The one-dimensional exponential model of He₂

Four electrons on a continuous line repel by w(r) = exp(−r/3), in atomic units. Fixed nuclei of charges 2 and 2 at x = −0.5 and 0.5 attract each with v(x) = −2 exp(−|x + 0.5|/3) − 2 exp(−|x − 0.5|/3). E is the lowest singlet, and E′ the lowest triplet. Nuclear repulsion is not included.

Bounds, including those on v, orbital energies and Onsager's cost, are rounded outwards (lower ones down, upper ones up). Gaps and the percentage recovered come from the printed numbers.

Cutting the line at ±16 with Neumann conditions can only lower E, and v ≥ −0.020 outside. With one, two, three or four electrons out there, their repulsion dropped and the rest bounded as below, the energy is at least −6.132 − 0.020 = −6.152, −5.178 − 2 × 0.020 = −5.218, −2.967 − 3 × 0.020 = −3.027 or −4 × 0.020 = −0.080. So a lower bound for |x| < 16 holds on the whole line, up to −6.152.

At the nuclei, v(0.5) = −2 exp(−1/3) − 2 = −3.433. Inside the cuts, orbitals 1 to 6 have energies of at least −2.967, −2.109, −1.506, −1.087, −0.751, −0.507. Dropping w gives E ≥ −2 × 2.967 − 2 × 2.109 = −10.152.

Onsager: w is positive definite, so the four electrons with countercharges 1.4 and 1.4 at −0.5 and 0.5 have energy ≥ 0, self-terms included. In place of their repulsion, v becomes −0.6 exp(−|x + 0.5|/3) − 0.6 exp(−|x − 0.5|/3), at a cost of ½(4 + 1.4² + 1.4²)w(0) + 1.96w(1) ≤ 5.365. The new levels inside the cuts give E ≥ −2 × 0.793 − 2 × 0.420 − 5.365 = −7.791, recovering 66% of w's effect (about 3.59).

A preliminary trial state gives E ≤ −6.55. Bazley's inequality w ≥ P[P(w + c)⁻¹P]⁻¹P − c holds for any projection P and shift c > 0. If P keeps the orbital products with energy under the cutoff −6.55 + 6c, all others stay at or above −6.55, and a finite matrix gives the bound. Projected singly, the pairs in the orbitals (1,1,2,2), even or odd under exchange, would trade means for harmonic means:
pair | number | ⟨w⟩ | 1/⟨1/(w + 0.1)⟩ − 0.1
(1,1) even | 1 | 0.769 | 0.739
(1,2) odd | 3 | 0.651 − 0.086 ≈ 0.565 | 0.533
(1,2) even | 1 | 0.651 + 0.086 ≈ 0.737 | 0.696
(2,2) even | 1 | 0.616 | 0.537
First order is about −10.152 + 0.769 + 3 × 0.565 + 0.737 + 0.616 ≈ −6.335. The cutoff −5.95 keeps 199 singlets and gives −6.567. The best trial state's main configurations in the first eight orbitals have these uncertified weights.
orbitals | energy | in that matrix's lowest state | in the best trial state
(1,1,2,2) | −2 × 2.967 − 2 × 2.109 = −10.152 | 0.7172 | 0.7140
(1,1,2,4) | −2 × 2.967 − 2.109 − 1.087 = −9.130 | 0.2041 | 0.2059
(1,2,2,3) | −2.967 − 2 × 2.109 − 1.506 = −8.691 | 0.0329 | 0.0336
(1,1,3,3) | −2 × 2.967 − 2 × 1.506 = −8.946 | 0.0289 | 0.0292
(1,1,4,4) | −2 × 2.967 − 2 × 1.087 = −8.108 | 0.0063 | 0.0065
(1,1,2,6) | −2 × 2.967 − 2.109 − 0.507 = −8.550 | 0.0042 | 0.0041
(1,1,3,5) | −2 × 2.967 − 1.506 − 0.751 = −8.191 | 0.0032 | 0.0032
all others | – | 0.0032 | 0.0035

Rayleigh–Ritz with walls at ±16 gives upper bounds, and gaps are relative to w's effect, 3.59.
c | cutoff | Neumann states | lower | upper | gap | time
0.1 | −5.95 | 199 | −6.5665 | −6.5596 | 0.19% | 0.13 s
0.3 | −4.75 | 629 | −6.5632 | −6.5600 | 0.089% | 0.47 s
At the fixed cutoff −5.95, c = 0.005 gives −6.5680, c = 0.05 gives −6.5671, c = 0.1 gives −6.5665 and c = 0.11 gives only the omitted states' −5.95 − 6 × 0.11 = −6.61. Altogether −6.5632 ≤ E ≤ −6.5600.

The same method encloses the other state.
state | bound without w (inside the cuts) | main orbitals and weight | lower | upper | minus E
lowest triplet | −9.549 | (1,1,2,3), 60% | −6.3752 | −6.3722 | [0.1848, 0.1910]

Moving the two nuclei gives:
distance | nuclear repulsion | that plus E | E′ − E
0.5 | 4w(0.5) = 3.3859 | [−3.3101, −3.3067] | [0.1549, 0.1632]
1 | 4w(1) = 2.86613 | [−3.6971, −3.6938] | [0.1848, 0.1910]
1.5 | 4w(1.5) = 2.4261 | [−3.9610, −3.9568] | [0.2201, 0.2282]
2.5 | 4w(2.5) = 1.7384 | [−4.2419, −4.2381] | [0.2845, 0.2923]
The total falls at each step outwards.